A separable force with a repulsive part

An s wave u(r), with u(0) = 0, has the energy ∫u′² − g(∫Au)² + h(∫Bu)², where A = e^(−r), B = e^(−4r), g = 36 and h = 100. Enclose its lowest energy E₀.

Bounds are rounded outwards (lower ones down, upper ones up), and the test's values are rounded towards 1. Gaps and percentages come from the rounded numbers as printed.

Dropping both positive terms, E₀ ≥ −g∫A² = −36(1/2) = −18. To keep the kinetic energy, let [·, ·] be the form of the inverse of κ² − d²/dr², so that [e^(−ar), e^(−br)] = 1/((a + b)(a + κ)(b + κ)). By Cauchy–Schwarz, E₀ ≥ −κ² exactly when g([A, A] − [A, B]²/(1/h + [B, B])) ≤ 1.

Without the repulsion, κ = 7/2 passes, as g[A, A] = 36(2/81) = 8/9 ≤ 1. So E₀ ≥ −49/4.

At κ = 3, [A, A] = 1/32, [A, B] = 1/140 and [B, B] = 1/392. The test gives 36(1/32 − (1/140)²/(123/9800)) ≤ 0.979, so E₀ ≥ −9.

At κ = 11/4, [A, A] = 8/225, [A, B] = 16/2025 and [B, B] = 2/729. The test gives 36(8/225 − (16/2025)²/(929/72900)) ≥ 1.1, so E₀ < −121/16.

So −9.00 ≤ E₀ ≤ −7.56, a gap of 17% of the binding energy. Numerically (uncertified) E₀ ≈ −8.726. On the same scale the lower bounds −18.00, −12.25 and −9.00 miss it by 106%, 40% and 3.1%, and the upper by 13%.